Entropy of the hard-core lattice gas on the honeycomb lattice

The infinite honeycomb lattice has sites A and B in each cell (x,y). The bonds are A–B, A–B(−1,0), A–B(0,−1) and their translates, where a bare letter means cell 0. Each site holds n = 0 or 1 particles. The Boltzmann weight has a factor (1 − nᵢnⱼ) for each bond. Z sums these weights on a box of N sites with free boundaries. Bound p = lim (ln Z)/N, the entropy per site.

Bounds are rounded outwards (lower ones down, upper ones up). Gaps and percentages come from the printed numbers.

Give the states 0, 1 independent probabilities (1, 0) on A; (1/2, 1/2) on B, which breaks no exclusion. No state has an entropy above p, so p ≥ 0.3465.

Order the sites by y, then x, then letter, and write the weight as a product of one factor W per site, which depends on that site and on a few earlier ones, its shield. Summing over the last site turns its W into a number R(shield), and so on backwards, so each site multiplies Z by between min R and max R. Moving a positive factor from some sites in one W to their translates in another leaves p unchanged, and can make R more even. Each site is numbered 0, and its shield 1, 2, … is the first k of its list, but always includes those before the semicolon, with which it interacts.
A: B(−1,0), B(0,−1); B(1,−1), B(2,−1), B(3,−1), B(−2,0), B(4,−1), B(−3,0), B(5,−1), B(−4,0), B(6,−1)
B: A; B(1,−1), B(−1,0), B(2,−1), B(3,−1), B(−2,0), B(4,−1), B(−3,0), B(5,−1), B(−4,0), B(6,−1)
States that break an exclusion within the shield cannot occur, and are left out.

With nothing moved, only the sites that interact with site 0 matter.
A: W = (1 − n₀n₁)(1 − n₀n₂), so R(00) = 2, R(01) = R(10) = R(11) = 1.
B: W = (1 − n₀n₁), so R(0) = 2, R(1) = 1.
Hence 1 × 1 ≤ e^(2p) ≤ 2 × 2, and 0.000 ≤ p ≤ 0.694.

At k = 1, move factors from 1 of A to 0 of B; 2 of A to 0 of B and 1 of B to 0 of A.
A: W = (1 − n₀n₁)(1 − n₀n₂) · (9/7)^(n₁ + n₂) · (5/8)^n₀, so R(00) = 1 + 5/8 = 13/8, R(01) = R(10) = 9/7, R(11) = 81/49.
B: W = (1 − n₀n₁) · (7/9)^(2n₀) · (8/5)^n₁, so R(0) = 1 + 49/81 = 130/81, R(1) = 8/5.
Hence 9/7 × 8/5 ≤ e^(2p) ≤ 81/49 × 130/81, and 0.360 ≤ p ≤ 0.488.

At k = 2, move factors from 1 of A to 0 of B; 2 of A to 0 of B; 1 of B to 0 of A; 2 of B to 0 of B and 1,2 of A to 0,2 of B.
A: W = (1 − n₀n₁)(1 − n₀n₂) · (38/23)^(n₁ − n₁n₂ + n₂) · (19/29)^n₀, so R(00) = 1 + 19/29 = 48/29, R(01) = R(10) = R(11) = 38/23.
B: W = (1 − n₀n₁) · (23/38)^(2n₀ − n₀n₂) · (29/19)^n₁ · (12/11)^(n₀ − n₂), so R(00) = 1 + 0.400 = 1.400, R(01) = 0.917 + 0.605 = 1.522, R(10) = 1.526, R(11) = 1.399.
Hence, rounding outwards, 38/23 × 1.399 ≤ e^(2p) ≤ 48/29 × 1.527, and 0.418 ≤ p ≤ 0.464.

At k = 3, move factors from 1 of A to 0 of B; 2 of A to 0 of B; 1 of B to 0 of A; 2 of B to 0 of B; 1,2 of A to 0,2 of B and 1,2 of B to 0,3 of A.
A: W = (1 − n₀n₁)(1 − n₀n₂) · (35/22)^(n₁ + n₂) · (11/16)^n₀ · (79/119)^(n₁n₂) · (19/22)^(n₀n₃), so R(000) = 1 + 0.688 = 1.688, R(001) = 1 + 0.594 = 1.594, R(110) = R(111) = 1.680, and otherwise R = 1.591.
B: With the exclusion already obeyed on 1–3, W = (1 − n₀n₁) · (22/35)^(2n₀) · (16/11)^n₁ · (22/19)^(n₀ + n₁n₂ − n₂) · (119/79)^(n₀n₂), so R(000) = R(001) = 1 + 0.457 = 1.457, R(010) = R(011) = 0.864 + 0.595 = 1.459, R(100) = R(110) = 1.455.
Hence, rounding outwards, 1.590 × 1.454 ≤ e^(2p) ≤ 1.688 × 1.459, and 0.419 ≤ p ≤ 0.451.

Next, arbitrary moved factors are optimized for each side separately, the lower one by a local search. The upper bound is then the Markov entropy decomposition, which replaces the entropy per site by that of a site given its shield. Gaps are relative to Δ ≈ 0.436, the midpoint of the best bounds.
k | shield states | p ≥ | p ≤ | gap/Δ | time
1 | 6 | 0.421 | 0.482 | 14% | 0.1 s
2 | 8 | 0.421 | 0.441 | 4.6% | 0.2 s
3 | 14 | 0.4344 | 0.4407 | 1.4% | 0.2 s
4 | 28 | 0.43561 | 0.43652 | 0.21% | 0.1 s
5 | 56 | 0.43576 | 0.43647 | 0.16% | 0.1 s
7 | 224 | 0.435933 | 0.436014 | 0.019% | 0.2 s
9 | 896 | 0.435953 | 0.435964 | 0.0025% | 1 s
11 | 3,584 | 0.4359555 | 0.4359570 | 0.00034% | 37 s

Adding B(2,−1) for A and B(2,−1) for B at k = 4 divides the gap by 6.9, while adding B(3,−1) for A and B(3,−1) for B at k = 5 removes 22% of it. The Bethe approximation, 0.43543, lies 0.12% of Δ below the best lower bound. At k = 7, the upper bound is 0.694 with nothing moved, 0.4813 with one-site factors, 0.43737 with pairs, 0.436078 with triples and 0.436014 with four-site factors, as with all factors.

The local distribution that attains the k = 11 upper bound has, uncertified, ⟨nᵢ⟩ = 0.242, against 0.250 in the product state. With an added weight w^(nᵢ) for each site, w = 200/201 gives p ≤ 0.4347489 and w = 201/200 gives p ≤ 0.4371670. As p is convex in ln w, with slope ⟨nᵢ⟩, chords to p ≥ 0.4359555 prove 0.24192 ≤ ⟨nᵢ⟩ ≤ 0.24291, averaged over sites.